Weighted clusters for the spin-1/2 XXZ model on a 1/3-depleted triangular lattice, J = (−1, −1, −1), Δ = −1.5

Spins 1/2 sit on an infinite triangular lattice with 1/3 of its sites removed. Its 2D cell has four sites (A1, A2, B, C), and B(−1,0) is B shifted by (−1,0) cells. Each cell's seven bonds form three symmetry classes:
class 1, J₁ = −1: A1–B, A1–B(−1,0), A2–B, A2–B(−1,0) (making one-dimensional strands)
class 2, J₂ = −1: A1–C(0,−1), A2–C (making three-site paths)
class 3, J₃ = −1: A1–A2 (making dimers)
H = Σ J (SˣᵢSˣⱼ + SʸᵢSʸⱼ + Δ SᶻᵢSᶻⱼ) counts each bond once, with Δ = −1.5 and ħ = 1. Bound the ground-state energy per site, e.

Bounds are rounded outwards (lower ones down, upper ones up). Gaps and percentages come from the printed numbers.

Let t₁, t₂, t₃ be the means of ⟨SˣSˣ + SʸSʸ⟩ over each class and z₁, z₂, z₃ those of ⟨SᶻSᶻ⟩ over each class. Then e = −t₁ − 0.5 t₂ − 0.25 t₃ + 1.5 z₁ + 0.75 z₂ + 0.375 z₃. One bond splits by its total Sᶻ, with levels −0.875, 0.125, 0.375. Term by term, e ≥ −(7/4) × 0.875 > −1.5313.

Any state bounds e from above. These repeat a unit along the given cell vectors, perhaps with commuting or disjoint gates on top, so that interval arithmetic can evaluate them on the infinite lattice.
optimized unit | repeated by | e ≤
four unentangled spins | (1,0) (0,1) | −0.4687
four spins with 7 commuting gates exp(−iθSᶻSᶻ), one a bond, in local axes | (1,0) (0,1) | −0.6318
one 16-site cluster | (2,0) (1,−2) | −0.6134
one 16-site cluster joined by three 4-site and one 3-site gate | (2,0) (1,−2) | −0.6553

For Anderson's cluster bound, spread one cell's total couplings, −4 for t₁, −2 for t₂, −1 for t₃, 6 for z₁, 3 for z₂ and 1.5 for z₃, over the matching terms in a cluster, to make an operator W. Averaged over its symmetry copies, ⟨W⟩ = 4e in the ground state, so e ≥ λ/4 for its lowest eigenvalue λ. The weights can be tuned, and other terms added with weights that cancel over equivalent places, since neither changes that average. These are six of 50 clusters tried with tuned weights, each the best trade-off of bound and simplicity in its size range, except V, picked as a weaker contrast:
I, a class-3 bond with its four neighbours: A1, A2, B, B(−1,0), C, C(0,−1)
II, a triangle with its five neighbours: A1, A2, B, B(−1,0), A1(1,0), A2(1,0), C, C(0,−1)
III, a triangle with its five neighbours and two further sites: A1, A2, B, B(−1,0), A1(1,0), A2(1,0), C, C(0,−1), A1(0,1), A2(0,−1)
IV, a class-3 bond with its four neighbours and six further sites: A1, A2, B, B(−1,0), C, C(0,−1), A1(0,1), A2(0,−1), A1(1,0), A1(−1,0), A2(1,0), A2(−1,0)
V, an octagon with four of its eight neighbours: A1, B, A1(1,0), C(1,−1), A2(1,−1), B(0,−1), A2(0,−1), C(0,−1), A2, A1(0,−1), A2(1,0), A1(1,−1)
VI, a class-3 bond with its four neighbours and eight further sites: A1, A2, B, B(−1,0), C, C(0,−1), A1(0,1), A2(0,−1), A1(1,0), A1(−1,0), A2(1,0), A2(−1,0), B(1,0), B(−2,0)

The table has certified lower bounds on e, with the number of free weights in brackets. The gap is from a row's best bound to the best trial state's energy, relative to that energy's magnitude, 0.6553.
cluster | sites | bonds by class | equal weights | tuned weights | added pair terms | added four-site terms | gap | seconds
I | 6 | 4+2+1 | −0.7358 | none free | none free | none free | 12% | 0.2
II | 8 | 6+2+2 | −0.7685 | −0.7262 (6) | −0.7261 (8) | −0.7234 (47) | 10% | 0.9
III | 10 | 6+4+2 | −0.7967 | −0.7034 (8) | −0.7001 (12) | not run | 6.8% | 0.7
IV | 12 | 8+4+3 | −0.7692 | −0.6901 (6) | none free | not run | 5.3% | 1
V | 12 | 8+4+4 | −0.7424 | −0.7268 (2) | −0.7206 (4) | not run | 10% | 0.8
VI | 14 | 12+4+3 | −0.7805 | −0.6899 (8) | −0.6883 (12) | not run | 5.0% | 6
On VI, tuned weights close 72% of the gap from −0.7805 and added pair terms 1.3%. The 10 sites of III beat the 12 of V by 0.0205.

Number the sites of IV from 1 to 12. Each row's terms share its weight evenly.
for | terms | equal weight | mean in a ground state of that W | tuned weight
t₁ | 1–3, 1–4, 2–3, 2–4 | −2 | 0.274 | −3.07
t₁ | 3–9, 3–11, 4–10, 4–12 | −2 | 0.265 | −0.93
t₂ | 1–6, 2–5 | −1 | 0.166 | −1.67
t₂ | 5–7, 6–8 | −1 | 0.445 | −0.33
t₃ | 1–2 | −1/3 | 0.213 | −1.19
t₃ | 9–11, 10–12 | −2/3 | 0.402 | 0.19
z₁ | 1–3, 1–4, 2–3, 2–4 | 3 | −0.094 | 3.84
z₁ | 3–9, 3–11, 4–10, 4–12 | 3 | −0.046 | 2.16
z₂ | 1–6, 2–5 | 1.5 | −0.093 | 2.25
z₂ | 5–7, 6–8 | 1.5 | −0.226 | 0.75
z₃ | 1–2 | 0.5 | 0.004 | 0.94
z₃ | 9–11, 10–12 | 1 | −0.152 | 0.56
Equal weights let t₂ be 0.166 on 1–6 but 0.445 on the equivalent 5–7. Tuning gives these two terms the weights −0.84 and −0.17, and both means become 0.300 in a mixture of the tuned W's lowest states. For total Sᶻ = 0, 1, 2, 3, 4, W's lowest levels are −2.7605, −2.7606, −2.7599, −2.3240, −1.7530, and no other sector goes below the least of them. With these rounded weights, interval Cholesky factorization proves W ≥ −2.7606, so e ≥ −0.6902. The table's −0.6901 comes from a separate certificate, with the weights tuned to seven decimals.

The best lower bound is the table's entry for VI with added pair terms, whose certificate isn't printed. So −0.6883 ≤ e ≤ −0.6553, which is 0.1866 to 0.2196 below the unentangled state's −0.4687. Diagonalizing 16 sites with periods (2,1) (2,−1) gives an uncertified −0.6780.
uncertified mean | optimum of cluster VI | best trial state | difference × coefficient in e
t₁ | 0.2420 | 0.2460 | −0.0040
t₂ | 0.2995 | 0.2909 | 0.0043
t₃ | 0.2119 | 0.2319 | −0.0050
z₁ | −0.0906 | −0.0716 | 0.0285
z₂ | −0.1376 | −0.1154 | 0.0167
z₃ | −0.0121 | −0.0318 | −0.0074
The last column adds up to 0.0331, which differs from cluster VI's gap of 0.0330 owing to rounding.

Retuning cluster IV, without added terms, at other values of Δ gives these bounds, beside some of its uncertified means:
Δ | e ≥ | z₁ | z₂ | z₃
−3 | −1.0272 | −0.21 | −0.22 | 0.20
−2.5 | −0.8932 | −0.19 | −0.21 | 0.16
−2 | −0.7784 | −0.12 | −0.17 | 0.04
−1 | −0.6188 | −0.07 | −0.11 | −0.04
−0.5 | −0.5582 | −0.06 | −0.09 | −0.05
0.5 | −0.4656 | −0.04 | −0.05 | −0.04
Used as a trial state at another Δ, the original ground state has energy e + (−z₁ − 0.5 z₂ − 0.25 z₃)(Δ + 1.5), which can't be below that row's bound. Since e ≤ −0.6553, Δ = −0.5 gives z₁ + 0.5 z₂ + 0.25 z₃ ≤ (−0.5582 + 0.6553)/(−1) ≤ −0.097 and Δ = −2.5 gives z₁ + 0.5 z₂ + 0.25 z₃ ≥ (−0.8932 + 0.6553)/1 ≥ −0.238.